Which operators carry a lower bound: the out-of-plane π electrons of acrylonitrile with its C1–C2 bond stretched to 2.00 Å

Acrylonitrile (C₃H₃N, SMILES C=CC#N, with its heavy atoms numbered from the left), with its C1–C2 bond stretched from 1.33 to 2.00 Å. Bond lengths in Å: C3–N 1.15. We keep 4 electrons in 4 delocalized RHF/cc-pVDZ orbitals, named by their main parts, and freeze the other 24. Filled in the mean field: 1 = p(C2) + p(C3) + p(N), 2 = p(C1) + p(C2) − p(N). Empty: 3 = p(C1) − p(C2) + p(N), 4 = p(C2) − p(C3) + p(N).

Let a_p and b_p remove an up and a down electron from orbital p, and E_pq = a_p†a_q + b_p†b_q. Then H = Σ h_pq E_pq + ½ Σ (pq|rs) (E_pq E_rs − δ_qr E_ps) is defined by these rounded integrals, with h_pq = h_qp and (pq|rs) = (qp|rs) = (rs|pq). Any others are set to zero. That can drop small repulsion integrals, apart from their mean field, which we add to h. With that and the rounding, this H is only a model of the active space. Energies are in millihartree.
h11 = −1447, h22 = −1123, h33 = −972, h44 = −982, h12 = 40, h13 = 35, h14 = 50, h23 = 135, h24 = 2, h34 = −44
(11|11) = 459, (11|22) = 277, (11|33) = 236, (11|44) = 470, (22|22) = 330, (22|33) = 343, (22|44) = 291, (33|33) = 415, (33|44) = 252, (44|44) = 505
(12|12) = 67, (13|13) = 35, (14|14) = 110, (23|23) = 124, (24|24) = 50, (34|34) = 47
(11|12) = −72, (11|13) = 12, (11|14) = −17, (11|23) = −82, (11|24) = −27, (11|34) = 60, (22|12) = 32, (22|13) = −19, (22|14) = 8, (22|23) = −11, (22|24) = 28, (22|34) = −31, (33|12) = 45, (33|13) = −9, (33|23) = 63, (33|24) = 22, (33|34) = −47, (44|12) = −63, (44|13) = 4, (44|14) = −26, (44|23) = −89, (44|24) = −20, (44|34) = 59
(12|13) = −39, (12|14) = −24, (12|23) = 9, (12|24) = 49, (12|34) = −52, (13|14) = 33, (13|23) = 24, (13|24) = −39, (13|34) = 28, (14|23) = −15, (14|24) = −33, (14|34) = 10, (23|24) = −19, (23|34) = −12, (24|34) = −41

E₀ is the lowest energy of this finite-basis H for 4 electrons with total spin 0. ⟨H⟩ is linear in the moments γ_pq = ⟨E_pq⟩ and Γ(pq|rs) = ⟨E_pq E_rs⟩ − δ_qr γ_ps, the spin-free one- and two-electron reduced density matrices (RDMs). As H is real, we can take the state to be real, with γ_pq = γ_qp and Γ(pq|rs) = Γ(rs|pq) = Γ(qp|sr). Minimizing ⟨H⟩ over all values of the moments that meet a chosen set of necessary conditions is a semidefinite program, and gives a lower bound (the variational 2-RDM method, or bootstrap).

Our operators are the excitations E_pq, the triplet excitations M_pq = √6 b_p†a_q, the singlet pairs S_pq = b_q a_p + b_p a_q, the triplet pairs T_pq = √6 a_q a_p, the hole pairs S† and T†, and c_p = √2 a_p and c†. The square roots only clear fractions. Averaging a state over all directions of its spin leaves γ and Γ unchanged, so we always do so, for trial states too. Then γ and Γ determine the averages of our operators' products. Normal ordering gives
⟨E_pq†E_rs⟩ = δ_pr γ_qs + Γ(qp|rs)
⟨M_pq†M_rs⟩ = 3δ_pr γ_qs − Γ(qp|rs) − 2Γ(qs|rp)
⟨S_pq†S_rs⟩ = Γ(pr|qs) + Γ(ps|qr)
For holes, add 2δ_pq w_rs + 2δ_rs w_pq − δ_ps w_rq − δ_rq w_ps to each Γ(pq|rs), where w = δ − γ.

The N-representability conditions that we impose are:
- Sum rules, two for the number of electrons and one for the total spin: R = Σ γ_pp − 4, R_pq = Σ_r Γ(pq|rr) − 3γ_pq and V_pq = Σ_r Γ(pr|rq) are zero.
- Box bounds: 0 ≤ γ_pp ≤ 2, 0 ≤ Γ(pp|qq) ≤ 4, and any other γ is within ±1 and Γ within ±2.
- ⟨A†A⟩ ≥ 0 for each single operator A above.
- The square O†O has ⟨O†O⟩ ≥ 0 for every real combination O of the operators in a chosen basis, so that their moment matrix ⟨A†B⟩ is positive semidefinite. It has a block for each type of operator, and the constant 1 counts as type E. Complete blocks give the P (S, T), Q (S†, T†) and G (E, M) conditions.

This H is small enough to diagonalize, so we do that first. To make a trial state, we take the main kets of the exact lowest state, and optimize and round their amplitudes. This trial state, which we don't normalize, gives an upper bound. In its kets, pq creates the singlet pair a_p†b_q† + a_q†b_p†, and pp creates a_p†b_p†.
ψ = 200|11 22⟩ − 87|11 33⟩ + 24|11 23⟩ − 23|22 44⟩ − 18|12 34⟩ + 12|33 44⟩ + 10|12 33⟩ − 8|14 23⟩ − 7|22 34⟩ + 6|11 34⟩ − 6|12 44⟩ − 6|22 33⟩ − 5|11 44⟩ − 3|13 44⟩ − 3|23 44⟩ − 3|24 33⟩
Its energy is U ≈ −3464.650, and its correlation energy, counted from its first ket, is 88. The orbitals hold 1.94, 1.64, 0.36 and 0.05 electrons, each rounded separately. By the gap we mean U minus the lower bound, and by a gain or loss a rise or fall of the lower bound. We also use E₀ to judge our progress and decide when to stop.

We start with all 73 operators in the basis. The bound is then −3466.520, and the gap is 1.870. Adding the T1 and T2 conditions as well, ⟨O†O + OO†⟩ ≥ 0 for every cubic O, would leave 0.168. The question is which of our operators the bound needs, if we let the gap grow to a limit of about 21. Choices are made before rounding, and ties or very near ties are broken arbitrarily. Gains, losses and computed bounds follow from the rounded gaps, so a very small gain or loss shows as zero. Moments, matrix entries, weights and other diagnostics are each rounded from unrounded values, so they can disagree in the last digits, or show as zero when small. Numbers are computed in floating point unless they are called proved. Proved bounds are rounded outwards, and the windows between them come from the printed numbers, as do percentages. By the minimizer we mean the optimal moments, taken near their analytic centre if they aren't unique.

Leaving aside the smallest blocks:
block | operators | gap without it | gap with no other block
E | 17 | 25.00 | 44.2
M | 16 | 4.22 | 541
S | 10 | 3.35 | 1336
S† | 10 | 2.632 | 1325
T | 6 | 1.870 | 7322
T† | 6 | 1.870 | 7322

The dual solution is a certificate: it writes ⟨H⟩ as the bound plus nonnegative terms, such as weighted squares. A term's slack is its value in ψ, so the slacks add up to the gap and show where the bound, or ψ, falls short. In a tight certificate, an operator's square can therefore have a large weight only if the operator nearly annihilates ψ. A certificate's split into squares isn't unique, so squares that we quote in different places can come from different splits.

These are some of the certificate's main squares:
weight | operator | slack
130 | E33 + 0.89 E22 + 0.57 E12 − 1.93 + … | 0.29
101 | M14 − 0.29 M24 + 0.27 M13 − 0.14 M41 + … | 0.37
59 | S23 + 0.51 S33 − 0.33 S24 − 0.21 S44 + … | 0.04
34 | E23 + 0.66 E13 − 0.57 E24 − 0.55 E12 + … | 0.14
22 | S24 − 0.81 S34 + 0.64 S33 − 0.32 S13 + … | 0.19
14 | S44 + 0.94 S33 − 0.49 S34 + 0.47 S22 + … | 0.08
12 | S11† − 0.57 S23† + 0.51 S22† + 0.32 S13† + … | 0.11
12 | S12† + 0.84 S22† − 0.45 S13† + 0.39 S33† + … | 0.04
The sum E22 + E33 counts the electrons in orbital 2 and orbital 3 together, and that number fluctuates much less than its parts: its variance is 0.014 in ψ, against 0.54 for E33 alone.
To see why M14 and M41 go together, note that M14|22 44⟩ = −M41|11 22⟩. These kets have amplitudes −23 and 200 in ψ, so they cancel in M14 − 0.12 M41. Its square averages to 0.051 in ψ, against 0.13 for M14 alone.
Note that S23|11 23⟩ = S33|11 33⟩. These kets have amplitudes 24 and −87 in ψ, so they cancel in S23 + 0.28 S33. Its square averages to 0.0084 in ψ, against 0.054 for S23 alone.

We first remove the whole of blocks T, T†, c and c†, which leaves a gap of 1.910. We then try removing each operator in turn, and drop E11, E44 and M44, which add little. That leaves a gap of 1.929. From here we remove one operator at a time. Removing an operator is like adding an infinite ε to its diagonal entry in the moment matrix. As ε grows, the bound falls at the rate Z, the operator's diagonal entry in the certificate's Gram matrix. But Z shrinks as other operators take over, at first over the range r = −Z/(dZ/dε). So Zr is a rough guide to the loss. It is usually too low, and far too low if the others can't take over fully. One extra solve gives Z and r for every operator, from the interior-point solver's Hessian on the central path at a barrier weight of gap/200. The first time, we try every removal by solving again. After that we try the four with the least Zr, five at random, and those that lost least when last tried. We take the one that loses least, and the tables show it with a random sample of the others that we tried.

Next we remove these, with the gap after each: M22 → 1.963; M23 → 2.035.

With 48 operators left, the gap is 2.035. We try 10 removals, and show 6.
operator | Z | r | Zr | loss
E21 | 8.3 | 0.13 | 1.1 | 1.87
E23 | 26 | 0.0018 | 0.047 | 0.141
M21 | 0.28 | 0.30 | 0.084 | 0.108
M34 | 3.2 | 0.023 | 0.074 | 0.084
S12 | 1.4 | 0.38 | 0.53 | 0.922
S34† | 0.36 | 0.28 | 0.10 | 0.078
We remove S34†. That makes the constant matter more: its loss rises from 4.78 to 13.16.
The new minimizer has γ22 = 1.660 (1.645 in ψ). For A = S22†, B = S12†, C = S33† and D = S34†,
⟨A†A⟩ = 4 − 4γ22 + 2Γ(22|22) = 0.6002
⟨A†B⟩ = −2γ12 + 2Γ(12|22) = 0.0711, ⟨B†B⟩ = 2 − γ11 − γ22 + Γ(11|22) + Γ(12|21) = 0.056
⟨A†C⟩ = 2Γ(23|23) = −1.3813, ⟨B†C⟩ = 2Γ(13|23) = −0.1762, ⟨C†C⟩ = 4 − 4γ33 + 2Γ(33|33) = 3.241
⟨A†D⟩ = 2Γ(23|24) = 0.091, ⟨B†D⟩ = Γ(13|24) + Γ(14|23) = 0.231, ⟨C†D⟩ = −2γ34 + 2Γ(33|34) = −0.013, ⟨D†D⟩ = 2 − γ33 − γ44 + Γ(33|44) + Γ(34|43) = 1.64
So O = A + 0.8B + 0.47C − 0.17D has ⟨O†O⟩ = −0.0095, against 0.0019 in ψ.

With 47 operators left, the gap is 2.113. We try 13 removals, and show 5.
operator | Z | r | Zr | loss
M24 | 6.8 | 0.10 | 0.68 | 1.05
M33 | 5.0 | 0.023 | 0.12 | 0.098
M34 | 3.5 | 0.032 | 0.11 | 0.121
S33 | 41 | 0.053 | 2.2 | 2.91
S23† | 13 | 0.0034 | 0.044 | 0.534
We remove M33. That makes E23 matter more: its loss rises from 0.512 to 0.716.
The new minimizer has γ33 = 0.340 (0.359 in ψ) and Γ(33|44) = 0.059 (0.036 in ψ). For A = M33, B = M34, C = M43 and D = M32,
⟨A†A⟩ = 3γ33 − 3Γ(33|33) = 0.1052
⟨A†B⟩ = 3γ34 − 3Γ(33|34) = 0.0309, ⟨B†B⟩ = 3γ44 − 2Γ(33|44) − Γ(34|43) = 0.0734
⟨A†C⟩ = −3Γ(33|34) = 0.097, ⟨B†C⟩ = −3Γ(34|34) = −0.149, ⟨C†C⟩ = 3γ33 − 2Γ(33|44) − Γ(34|43) = 0.92
⟨A†D⟩ = 3γ23 − 3Γ(23|33) = 0.541, ⟨B†D⟩ = 3γ24 − Γ(23|34) − 2Γ(24|33) = −0.018, ⟨C†D⟩ = −3Γ(23|43) = 0.00, ⟨D†D⟩ = 3γ22 − 2Γ(22|33) − Γ(23|32) = 4.90
So O = A − 0.9B − 0.2C − 0.11D has ⟨O†O⟩ = −0.010, against 0.056 in ψ.

Next we remove M34, which leaves a gap of 2.236.

With 45 operators left, the gap is 2.236. We try 14 removals, and show 6.
operator | Z | r | Zr | loss
E41 | 0.70 | 0.37 | 0.26 | 0.701
M21 | 0.11 | 0.37 | 0.041 | 0.083
S24 | 17 | 0.019 | 0.32 | 0.80
S22† | 4.2 | 0.016 | 0.067 | 0.439
S23† | 15 | 0.0031 | 0.047 | 0.79
S33† | 0.71 | 0.045 | 0.032 | 0.257
We remove M21.
The new minimizer has Γ(11|22) = 3.29 (3.21 in ψ). For A = M12, B = M11, C = M21 and D = M14,
⟨A†A⟩ = 3γ22 − 2Γ(11|22) − Γ(12|21) = 0.050
⟨A†B⟩ = 3γ12 − 3Γ(11|12) = 0.0273, ⟨B†B⟩ = 3γ11 − 3Γ(11|11) = 0.063
⟨A†C⟩ = −3Γ(12|12) = −0.119, ⟨B†C⟩ = −3Γ(11|12) = 0.130, ⟨C†C⟩ = 3γ11 − 2Γ(11|22) − Γ(12|21) = 0.86
⟨A†D⟩ = 3γ24 − 2Γ(11|24) − Γ(12|41) = −0.010, ⟨B†D⟩ = 3γ14 − 3Γ(11|14) = −0.002, ⟨C†D⟩ = −3Γ(12|14) = −0.08, ⟨D†D⟩ = 3γ44 − 2Γ(11|44) − Γ(14|41) = 0.15
So O = A − 0.9B + 0.3C + 0.2D has ⟨O†O⟩ = −0.019, against 0.071 in ψ.

With 44 operators left, the gap is 2.319. We try 17 removals, and show 5.
operator | Z | r | Zr | loss
E43 | 5.1 | 0.27 | 1.4 | 2.48
M42 | 0.32 | 6.2 | 2.0 | 2.68
S13† | 14 | 0.031 | 0.43 | 0.380
S22† | 4.3 | 0.017 | 0.073 | 0.522
S33† | 0.74 | 0.048 | 0.036 | 0.283
We remove S33†. That makes E22 matter more: its loss rises from 14.86 to 20.10.
The new minimizer has γ22 = 1.665 (1.645 in ψ) and Γ(12|12) = 0.004 (0.022 in ψ; coefficient 67 in ⟨H⟩). For A = S11†, B = S22†, C = S33† and D = S44†,
⟨A†A⟩ = 4 − 4γ11 + 2Γ(11|11) = 0.08
⟨A†B⟩ = 2Γ(12|12) = 0.008, ⟨B†B⟩ = 4 − 4γ22 + 2Γ(22|22) = 0.59
⟨A†C⟩ = 2Γ(13|13) = −0.18, ⟨B†C⟩ = 2Γ(23|23) = −1.38, ⟨C†C⟩ = 4 − 4γ33 + 2Γ(33|33) = 3.26
⟨A†D⟩ = 2Γ(14|14) = −0.51, ⟨B†D⟩ = 2Γ(24|24) = −0.21, ⟨C†D⟩ = 2Γ(34|34) = 0.10, ⟨D†D⟩ = 4 − 4γ44 + 2Γ(44|44) = 3.86
So O = A + B + 0.4C + 0.2D has ⟨O†O⟩ = −0.16, against 0.033 in ψ.

Next we remove S12†, which leaves a gap of 2.843.

With 42 operators left, the gap is 2.843. We try 9 removals, and show 7.
operator | Z | r | Zr | loss
1 | 497 | 0.026 | 13 | 30.3
M43 | 0.074 | 1.1 | 0.081 | 0.18
S14 | 151 | 0.015 | 2.3 | 1.74
S13† | 5.6 | 0.014 | 0.078 | 0.18
S14† | 19 | 0.0038 | 0.072 | 0.066
S22† | 0.71 | 0.10 | 0.071 | 0.27
S44† | 0.15 | 0.72 | 0.11 | 0.22
We remove S14†.
The new minimizer has Γ(11|33) = 0.60 (0.67 in ψ) and Γ(11|34) = −0.059 (−0.048 in ψ; coefficient 120 in ⟨H⟩). For A = S14†, B = S13† and C = S24†,
⟨A†A⟩ = 2 − γ11 − γ44 + Γ(11|44) + Γ(14|41) = 0.0011
⟨A†B⟩ = −γ34 + Γ(11|34) + Γ(13|41) = 0.0036, ⟨B†B⟩ = 2 − γ11 − γ33 + Γ(11|33) + Γ(13|31) = 0.028
⟨A†C⟩ = −γ12 + Γ(12|44) + Γ(14|42) = 0.027, ⟨B†C⟩ = Γ(12|34) + Γ(14|32) = 0.081, ⟨C†C⟩ = 2 − γ22 − γ44 + Γ(22|44) + Γ(24|42) = 0.30
So O = A + 0.4B − 0.2C has ⟨O†O⟩ = −0.0033, against 0.0026 in ψ.

With 41 operators left, the gap is 2.909. We try 9 removals, and show 8.
operator | Z | r | Zr | loss
M12 | 2.6 | 0.051 | 0.13 | 0.39
M13 | 4.5 | 0.27 | 1.2 | 1.74
M31 | 0.32 | 5.7 | 1.8 | 2.36
M43 | 0.076 | 1.0 | 0.076 | 0.16
S13† | 3.7 | 0.017 | 0.063 | 0.12
S22† | 0.58 | 0.14 | 0.081 | 0.26
S24† | 0.67 | 0.12 | 0.080 | 0.12
S44† | 0.17 | 0.90 | 0.15 | 0.29
We remove S24†.
The new minimizer has γ13 = 0.003 (−0.013 in ψ; coefficient 70 in ⟨H⟩) and Γ(12|14) = 0.034 (0.018 in ψ; coefficient −48 in ⟨H⟩). For A = S11†, B = S13†, C = S24† and D = S44†,
⟨A†A⟩ = 4 − 4γ11 + 2Γ(11|11) = 0.0790
⟨A†B⟩ = −2γ13 + 2Γ(11|13) = 0.0117, ⟨B†B⟩ = 2 − γ11 − γ33 + Γ(11|33) + Γ(13|31) = 0.029
⟨A†C⟩ = 2Γ(12|14) = 0.069, ⟨B†C⟩ = Γ(12|34) + Γ(14|32) = 0.085, ⟨C†C⟩ = 2 − γ22 − γ44 + Γ(22|44) + Γ(24|42) = 0.305
⟨A†D⟩ = 2Γ(14|14) = −0.522, ⟨B†D⟩ = 2Γ(14|34) = −0.010, ⟨C†D⟩ = −2γ24 + 2Γ(24|44) = −0.03, ⟨D†D⟩ = 4 − 4γ44 + 2Γ(44|44) = 3.86
So O = A + 0.5B − 0.3C + 0.13D has ⟨O†O⟩ = −0.011, against 0.012 in ψ.

Next we remove these, with the gap after each: S13† → 3.06; M43 → 3.23.

With 38 operators left, the gap is 3.23. We try 10 removals, and show 9.
operator | Z | r | Zr | loss
E13 | 53 | 0.11 | 5.8 | 14.78
E23 | 69 | 0.059 | 4.1 | 16.92
E24 | 58 | 0.059 | 3.4 | 12.18
E31 | 2.2 | 0.90 | 2.0 | 5.32
M12 | 3.1 | 0.062 | 0.19 | 0.33
M13 | 3.8 | 0.24 | 0.91 | 1.47
S22† | 0.74 | 0.11 | 0.081 | 0.21
S23† | 11 | 0.0095 | 0.10 | 0.61
S44† | 0.11 | 0.84 | 0.092 | 0.19
We remove S44†.
The new minimizer has Γ(14|14) = −0.27 (−0.23 in ψ; coefficient 110 in ⟨H⟩) and γ22 = 1.663 (1.645 in ψ). For A = S11†, B = S23†, C = S22† and D = S44†,
⟨A†A⟩ = 4 − 4γ11 + 2Γ(11|11) = 0.076
⟨A†B⟩ = 2Γ(12|13) = 0.025, ⟨B†B⟩ = 2 − γ22 − γ33 + Γ(22|33) + Γ(23|32) = 0.045
⟨A†C⟩ = 2Γ(12|12) = 0.021, ⟨B†C⟩ = −2γ23 + 2Γ(22|23) = 0.153, ⟨C†C⟩ = 4 − 4γ22 + 2Γ(22|22) = 0.59
⟨A†D⟩ = 2Γ(14|14) = −0.531, ⟨B†D⟩ = 2Γ(24|34) = −0.03, ⟨C†D⟩ = 2Γ(24|24) = −0.24, ⟨D†D⟩ = 4 − 4γ44 + 2Γ(44|44) = 3.86
So O = A − 0.9B + 0.3C + 0.15D has ⟨O†O⟩ = −0.035, against 0.019 in ψ.

With 37 operators left, the gap is 3.42. We try 8 removals, and show 7.
operator | Z | r | Zr | loss
E32 | 13 | 0.29 | 3.8 | 10.40
E43 | 4.8 | 0.33 | 1.6 | 3.40
M12 | 3.5 | 0.066 | 0.23 | 0.32
M24 | 5.1 | 0.12 | 0.61 | 0.90
S34 | 20 | 0.047 | 0.94 | 1.74
S22† | 1.2 | 0.14 | 0.17 | 0.29
S23† | 18 | 0.014 | 0.25 | 0.43
We remove S22†.
The new minimizer has Γ(12|13) = 0.029 (0.007 in ψ; coefficient −78 in ⟨H⟩) and Γ(12|12) = −0.010 (0.022 in ψ; coefficient 67 in ⟨H⟩). For A = S23†, B = S11† and C = S22†,
⟨A†A⟩ = 2 − γ22 − γ33 + Γ(22|33) + Γ(23|32) = 0.046
⟨A†B⟩ = 2Γ(12|13) = 0.059, ⟨B†B⟩ = 4 − 4γ11 + 2Γ(11|11) = 0.07
⟨A†C⟩ = −2γ23 + 2Γ(22|23) = 0.16, ⟨B†C⟩ = 2Γ(12|12) = −0.02, ⟨C†C⟩ = 4 − 4γ22 + 2Γ(22|22) = 0.60
So O = A − 0.6B − 0.3C has ⟨O†O⟩ = −0.049, against 0.029 in ψ.

Next we remove these, with the gap after each: S11† → 3.85; S23† → 3.85.

With 34 operators left, the gap is 3.85. We try 10 removals, and show 6.
operator | Z | r | Zr | loss
E34 | 71 | 0.074 | 5.3 | 13.90
M11 | 2.7 | 0.089 | 0.24 | 0.40
M12 | 3.4 | 0.051 | 0.17 | 0.27
M24 | 4.2 | 0.10 | 0.42 | 0.72
S11 | 0.45 | 2.0 | 0.90 | 1.91
S24 | 18 | 0.028 | 0.50 | 0.56
We remove M12. That makes E22 matter more: its loss rises from 40.5 to 174.6.

With 33 operators left, the gap is 4.12. We try 9 removals, and show 5.
operator | Z | r | Zr | loss
E34 | 73 | 0.10 | 7.3 | 17.92
E41 | 2.4 | 0.72 | 1.7 | 4.33
M11 | 1.3 | 0.11 | 0.14 | 0.24
M24 | 3.8 | 0.11 | 0.42 | 0.70
S22 | 7.0 | 0.59 | 4.1 | 22.33
We remove M11.

With 32 operators left, the gap is 4.36. We try 12 removals, and show 9.
operator | Z | r | Zr | loss
1 | 524 | 0.081 | 42 | 145.6
E21 | 16 | 1.1 | 18 | 98.5
E43 | 3.2 | 0.40 | 1.3 | 2.93
M13 | 2.8 | 0.22 | 0.62 | 0.98
M24 | 3.2 | 0.10 | 0.32 | 0.56
M31 | 0.25 | 5.0 | 1.3 | 1.93
M42 | 0.23 | 4.8 | 1.1 | 1.62
S12 | 1.0 | 1.0 | 1.0 | 1.88
S34 | 12 | 0.071 | 0.85 | 12.37
We remove M24.

Next we remove these, with the gap after each: M13 → 5.64; M42 → 6.29.

With 29 operators left, the gap is 6.29. We try 11 removals, and show 8.
operator | Z | r | Zr | loss
E12 | 65 | 0.32 | 21 | 117.0
E33 | 140 | 0.15 | 21 | 139.6
E34 | 95 | 0.056 | 5.3 | 19.98
M31 | 0.12 | 3.0 | 0.36 | 0.61
M32 | 0.25 | 3.1 | 0.78 | 0.97
S12 | 1.5 | 0.62 | 0.93 | 2.76
S13 | 2.3 | 0.23 | 0.53 | 1.93
S24 | 18 | 0.011 | 0.20 | 11.43
We remove M31.

With 28 operators left, the gap is 6.90. We try 9 removals, and show 7.
operator | Z | r | Zr | loss
E32 | 14 | 0.48 | 6.7 | 12.01
E34 | 83 | 0.048 | 4.0 | 19.80
M14 | 21 | 0.037 | 0.78 | 0.36
M32 | 0.18 | 2.3 | 0.41 | 0.36
S12 | 1.9 | 0.65 | 1.2 | 2.90
S13 | 2.7 | 0.27 | 0.73 | 1.92
S24 | 36 | 0.019 | 0.68 | 11.34
We remove M14. That makes S11 matter more: its loss rises from 4.84 to 13.47.

Next we remove these, with the gap after each: M32 → 7.26; M41 → 7.26.

With 25 operators left, the gap is 7.26. We try 8 removals, and show 6.
operator | Z | r | Zr | loss
E14 | 178 | 0.19 | 34 | 37.3
E43 | 2.5 | 0.36 | 0.90 | 1.75
S11 | 2.3 | 2.9 | 6.7 | 13.47
S12 | 2.7 | 1.0 | 2.7 | 4.36
S13 | 2.9 | 0.35 | 1.0 | 2.13
S24 | 56 | 0.034 | 1.9 | 12.02
We remove E43.

Next we remove S13, which leaves a gap of 12.65.

With 23 operators left, the gap is 12.65. We try 13 removals, and show 6.
operator | Z | r | Zr | loss
E31 | 4.1 | 1.5 | 6.2 | 14.72
E42 | 3.8 | 1.4 | 5.3 | 10.40
S12 | 1.6 | 1.0 | 1.6 | 2.50
S24 | 29 | 0.033 | 1.0 | 31.7
S33 | 40 | 0.56 | 22 | 115.8
S34 | 40 | 0.10 | 4.0 | 41.1
We remove S12.

Every removal that we try now would take the gap past our limit, so we stop. A check of all the removals shows that the cheapest, of S11, would raise it to 26.46. We end with these 22 operators, for which the bound is −3479.80 and the gap is 15.15:
Block E: all but E11, E43 and E44
Block S: all but S12 and S13

Losses don't add. Two operators that can stand in for each other lose more together than the sum, and two that need each other lose less. We try a random 40 of the 183 pairs that share an orbital or a block. These are the three that lose most relative to the sum, the two that lose least, and two more at random:
A | B | without A | without B | without both
E12 | S14 | 184.3 | 40.0 | 428
E14 | E34 | 214.2 | 531 | 678
E23 | E32 | 107.0 | 50.7 | 401
E24 | E33 | 90.8 | 652 | 815
E24 | E42 | 90.8 | 19.5 | 549
E42 | S23 | 19.5 | 20.4 | 194.0
S22 | S23 | 22.6 | 20.4 | 33.0

For comparison, a greedy search upwards from an empty basis picks these, with the gap after each: M14, M22, M23 and M24 → 5546; M13 → 4749; M33 → 3953; M21 → 3279; M43 → 2644; M41 → 1956; M12 → 1445; M32 → 1069; M34 → 761; M42 → 665; M11 → 592; S11, S22, S33 and S44 → 344; S23 → 224.9; S14 → 145.5; M31 → 132.8; S34 → 128.1.

For a proof in whole numbers, we take the conditions that we chose, and leave out operators or split blocks wherever that loses little. We then search for whole numbers near their sum-of-squares certificate for 10⟨H⟩, by lattice reduction and simulated annealing, having found nothing good enough for 2⟨H⟩ or 4⟨H⟩. Each Gram matrix Z below is given by its lower triangle. It is positive semidefinite, since in Gaussian elimination every pivot is positive, and so Σ Z_AB ⟨A†B⟩ ≥ 0.

1: 4865
E14: −806 2078
E33: −2579 377 1402
E34: 2109 152 −1070 1222
E22: −2359 439 1237 −1033 1153
E24: −1002 −309 494 −503 502 1151
E12: −1213 −163 668 −554 604 500 787
E23: −838 −132 555 −262 334 −120 37 755
E13: 504 441 −212 428 −278 −386 −534 217 743
E21: −895 −144 468 −520 436 159 305 139 −243 247
E32: −264 −108 192 −94 91 −157 −63 368 152 53 196
E41: 29 366 −24 100 −6 −135 −96 −42 124 −57 −18 74
E31: 23 158 2 59 −18 −214 −89 88 117 −19 57 39 53
E42: −33 −195 2 −94 24 112 110 −75 −176 52 −43 −43 −38 49
Pivots: 4865, 1944, 34, 68, 3.4, 417, 113, 6.7, 43, 1.2, 0.36, 0.44, 0.06, 0.03

S44: 501
S23: −158 457
S33: 117 270 380
S34: 70 −6 75 170
S24: 45 123 71 −70 140
S14: −64 34 −74 −66 56 66
S22: 69 61 126 21 22 −31 46
S11: 92 −29 29 24 0 −19 15 18
Pivots: 501, 407, 121, 142, 45, 3.3, 0.35, 0.04

Single squares, with |O|² = O†O: 129|S11†|²
Sum rules: −7350 R + 2322 R11 − 1372 R12 + 212 R13 − 706 R14 + 448 R22 − 1640 R23 − 540 R24 + 38 R33 + 1200 R34 + 2307 R44 − 321 V11 − 68 V12 + 28 V13 + 442 V14 − 43 V22 + 326 V23 − 40 V24 − 125 V33 − 300 V34 − 797 V44
Subtract the averages of all these from 10⟨H⟩. For example, these coefficients of 10⟨H⟩ split as follows:
γ23: 2700 = −2220 (E) + 4920 (sum rules)
Γ(11|23): −1640 = −1640 (sum rules)
Γ(12|21): 670 = 1034 (E) − 364 (sum rules)
Γ(12|31): −780 = −1106 (E) + 326 (sum rules)
Γ(12|34): −1040 = −1040 (E)
Γ(13|24): −780 = −780 (E)
Γ(13|31): 350 = 796 (E) − 446 (sum rules)
Γ(14|14): 1100 = 732 (E) + 368 (S)
Γ(23|23): 1240 = 736 (E) + 504 (S)
Γ(23|33): 1260 = 1494 (E) + 1080 (S) − 1314 (sum rules)
The remainder is −34781 − 12γ11 − 3γ22 + 2γ33 + 5Γ(11|44) + 13Γ(22|33) + 15Γ(22|44) + 5Γ(33|44) + 2Γ(34|34) + 13Γ(44|44), which by the box bounds is at least −34815.
So E₀ ≥ −34815/10. The computed bound was −3479.80, so this shorter proof gives up 1.70.

With the trial state, we have proved −3481.50 ≤ E₀ ≤ −3464.64, a window of 16.86, or 19% of ψ's correlation energy. Our earlier diagonalization gave E₀ ≈ −3464.82, so the lower bound is off by 16.68 and the upper by 0.18.